A quantum dot of 23 unit cubes in four layers

Layer 1:
· · · · ·
· A · · ·
· · · · ·
· · · · ·
· · · · ·

Layer 2:
· · · B ·
C D E F ·
G H I J K
L · · · ·
M · · · ·

Layer 3:
· · · · ·
N O P Q ·
· R S T U
· · · · ·
V · · · ·

Layer 4:
· · · · ·
· · · · ·
· W · · ·
· · · · ·
· · · · ·

Layers are stacked along z, with x to the right and y up the page. Bound the lowest eigenvalue λ of the continuum −∇² in the union of A to W, with ψ = 0 on its surface. Where is the coarse lower bound's slack?

Bounds are rounded outwards (lower ones down, upper ones up). Gaps come from the printed bounds.

Enlarging the dot lowers λ, so the enclosing 5×5×4 box gives λ ≥ π²(1/25 + 1/25 + 1/16) ≥ 1.406. The ball of the same volume 23, with a radius just under 1.7642, lies lower too (Faber–Krahn), so λ ≥ π²/1.7642² ≥ 3.171. Along a wall-to-wall chord of length ℓ, the kinetic energy is at least π²/ℓ² per unit probability. Summed over the axis-parallel chords through a point, 1/ℓ² is 1/16 + 1/16 + 1/4 = 3/8 in C; 1/25 + 1/9 + 1/4 = 361/900 in H and J; 1/16 + 1/9 + 1/4 = 61/144 in D, F, O and R; 1/25 + 1/4 + 1/4 = 27/50 in I; 1/16 + 1/4 + 1/4 = 9/16 in E, P, Q, S and T; 1/25 + 1/16 + 1 = 441/400 in G; and no less in A, B, K, L, M, N, U, V and W. So λ ≥ 3π²/8 ≥ 3.701.

A plane section, which costs at least its own lowest level (certified separately), can replace two of the chords. Each cube then pays for its section and for the chord normal to it.

normal | sections and their lower bounds | a cheapest cube | λ ≥
x | ADHORW 4.49; BFJQT 4.69; EIPS 4.93; CGLMNV 9.15; KU 12.33 | H: 4.49 + π²/25 | 4.88
y | ACDEFNOPQ 2.88; GHIJKRSTUW 3.01; MV 12.33; B, L 19.73 | C: 2.88 + π²/16 | 3.49
z | BCDEFGHIJKLM 2.98; NOPQRSTU 3.43; A, V, W 19.73 | D: 2.98 + π²/9 | 4.07

The inscribed 3×2×2 box DEFHIJOPQRST gives λ ≤ 11π²/18 ≤ 6.032. A better trial state mixes the normalized ground states of four boxes, each extended by zero: u₁ on DEFHIJOPQRST (3×2×2, level 6.032), u₂ on CDEFGHIJ (4×2×1, level 12.96), u₃ on CDEFNOPQ (4×1×2, level 12.96) and u₄ on HIJKRSTU (4×1×2, level 12.96). Where they overlap, (∫uᵢuⱼ, ∫∇uᵢ·∇uⱼ) is (0.534, 2.97) for u₁u₂, u₁u₃ and u₁u₄; (0.360, 2.00) for u₂u₃; (0.272, 1.42) for u₂u₄. These are rounded to the safe side, and ψ = 25u₁ + u₂ + u₃ + u₄ has ∫ψ² ≥ 709.364 and ∫|∇ψ|² ≤ 4261.22, so λ ≤ 6.008.

Hersch's method gives each shared face its own number p, and adds p∫ψ² over that face to the energy on one side and −p∫ψ² on the other, which changes nothing in total. Each cube then separates into intervals with these Robin coefficients at their ends (∞ at walls), and λ is at least the lowest cube's level. The table gives each interval's two coefficients and its ground state, with rounded constants and coordinates measured within the cube, and adds up the exact levels, each rounded down.

cube | x ends: ground state | y | z | level ≥
A | (∞, ∞): sin(πx) | (∞, ∞): sin(πy) | (∞, −3.76): sinh(3.76z) | 9.86 + 9.86 − 14.11 = 5.61
B | (∞, ∞): sin(πx) | (−3.76, ∞): sinh(3.76(1−y)) | (∞, ∞): sin(πz) | 9.86 − 14.11 + 9.86 = 5.61
C | (∞, −1.71): sinh(1.57x) | (0.94, ∞): sin(2.01(1−y)) | (∞, 0.94): sin(2.01z) | −2.46 + 4.03 + 4.03 = 5.60
D | (1.71, −0.12): sin(0.941x + 0.50) | (0.3, ∞): sin(1.74(1−y)) | (3.76, 0.07): sin(1.29z + 0.33) | 0.88 + 3.03 + 1.67 = 5.58
E | (0.12, 0.38): cos(0.682x − 0.17) | (0.06, ∞): sin(1.61(1−y)) | (∞, 0.04): sin(1.60z) | 0.46 + 2.58 + 2.54 = 5.58
F | (−0.38, ∞): sin(1.28(1−x)) | (−0.22, 3.76): sin(1.09(1−y) + 0.28) | (∞, 0.15): sin(1.66z) | 1.64 + 1.18 + 2.75 = 5.57
G | (∞, −2.05): sinh(1.97x) | (3.76, −0.94): sinh(0.610y + 0.16) | (∞, ∞): sin(πz) | −3.89 − 0.38 + 9.86 = 5.59
H | (2.05, −0.3): sin(0.839x + 0.39) | (∞, −0.3): sin(1.35y) | (∞, 0.32): sin(1.75z) | 0.70 + 1.82 + 3.06 = 5.58
I | (0.3, 0.6): cos(0.905x − 0.32) | (∞, −0.06): sin(1.53y) | (∞, −0.02): sin(1.56z) | 0.81 + 2.34 + 2.42 = 5.57
J | (−0.6, 2.61): sin(0.514(1−x) + 0.19) | (∞, 0.22): sin(1.70y) | (∞, −0.01): sin(1.56z) | 0.26 + 2.88 + 2.44 = 5.58
K | (−2.61, ∞): sinh(2.58(1−x)) | (∞, ∞): sin(πy) | (∞, −0.03): sin(1.55z) | −6.66 + 9.86 + 2.40 = 5.60
L | (∞, ∞): sin(πx) | (3.28, −3.76): cosh(3.76y + 1.3) | (∞, ∞): sin(πz) | 9.86 − 14.14 + 9.86 = 5.58
M | (∞, ∞): sin(πx) | (∞, −3.28): sinh(3.27y) | (∞, 3.76): sin(2.55z) | 9.86 − 10.70 + 6.48 = 5.64
N | (∞, −2.17): sinh(2.11x) | (∞, ∞): sin(πy) | (−0.94, ∞): sin(0.422(1−z)) | −4.44 + 9.86 + 0.17 = 5.59
O | (2.17, −0.32): sin(0.837x + 0.37) | (0.05, ∞): sin(1.60(1−y)) | (−0.07, ∞): sin(1.52(1−z)) | 0.70 + 2.56 + 2.32 = 5.58
P | (0.32, 0.53): cos(0.886x − 0.35) | (−0.02, ∞): sin(1.56(1−y)) | (−0.04, ∞): sin(1.54(1−z)) | 0.78 + 2.42 + 2.38 = 5.58
Q | (−0.53, ∞): sin(1.13(1−x)) | (−0.15, ∞): sin(1.47(1−y)) | (−0.15, ∞): sin(1.47(1−z)) | 1.28 + 2.15 + 2.15 = 5.58
R | (∞, −0.11): sin(1.50x) | (∞, −0.05): sin(1.54y) | (−0.32, 3.76): sin(1.00(1−z) + 0.26) | 2.24 + 2.36 + 1.00 = 5.60
S | (0.11, 0.56): cos(0.770x − 0.14) | (∞, 0.02): sin(1.58y) | (0.02, ∞): sin(1.58(1−z)) | 0.59 + 2.50 + 2.50 = 5.59
T | (−0.56, 2.63): sin(0.592(1−x) + 0.22) | (∞, 0.15): sin(1.66y) | (0.01, ∞): sin(1.58(1−z)) | 0.34 + 2.75 + 2.48 = 5.57
U | (−2.63, ∞): sinh(2.60(1−x)) | (∞, ∞): sin(πy) | (0.03, ∞): sin(1.59(1−z)) | −6.77 + 9.86 + 2.52 = 5.61
V | (∞, ∞): sin(πx) | (∞, ∞): sin(πy) | (−3.76, ∞): sinh(3.76(1−z)) | 9.86 + 9.86 − 14.11 = 5.61
W | (∞, ∞): sin(πx) | (∞, ∞): sin(πy) | (−3.76, ∞): sinh(3.76(1−z)) | 9.86 + 9.86 − 14.11 = 5.61

Hence λ ≥ 5.57, set by F, I and T, which beats the planes' 4.88. Subdividing tightens this. Each row below uses the optimal p on its grid for the lower bound, and Rayleigh–Ritz with piecewise triquadratic functions for the upper one. Graded parts grow as 1:3:5 from both ends.

parts per side | numbers p | functions | lower | upper | gap/upper | time
1 | 34 | 73 | 5.59 | 5.85 | 4.4% | 20 ms
2 equal | 412 | 971 | 5.65 | 5.79 | 2.4% | 80 ms
4 equal | 3856 | 9655 | 5.706 | 5.768 | 1.1% | 1.2 s
4 graded | 3856 | 9655 | 5.723 | 5.764 | 0.71% | 1.2 s
6 graded | 13644 | 34883 | 5.740 | 5.761 | 0.36% | 15 s

With undivided cubes, the best p makes all 23 levels equal, and their Lagrange multipliers act as probabilities. On the best trial state the 23 inequalities have a total slack of 5.761 − 5.59 ≈ 0.17. The shares, uncertified, are:

cube | multiplier | trial probability | slack
E | 13.0% | 13.8% | 1.7%
I | 12.4% | 13.5% | 0.4%
P | 12.5% | 13.4% | 0.1%
S | 12.6% | 13.4% | 2.0%
D | 9.0% | 7.7% | 21.1%
H | 7.1% | 6.4% | 12.3%
O | 6.9% | 6.3% | 11.4%
R | 6.6% | 5.8% | 13.8%
J | 4.5% | 4.8% | 6.2%
T | 4.5% | 4.8% | 6.3%
F | 4.5% | 4.6% | 10.0%
Q | 4.0% | 4.3% | 1.1%
C | 0.8% | 0.5% | 2.9%
G | 0.4% | 0.2% | 2.3%
N | 0.4% | 0.2% | 2.1%
K, U (each) | 0.2% | 0.1% | 0.8%
A | 0.2% | 0.1% | 1.9%
W | 0.1% | <0.1% | 1.5%
B | 0.1% | <0.1% | 1.2%
the other three together | <0.1% | <0.1% | 0.1%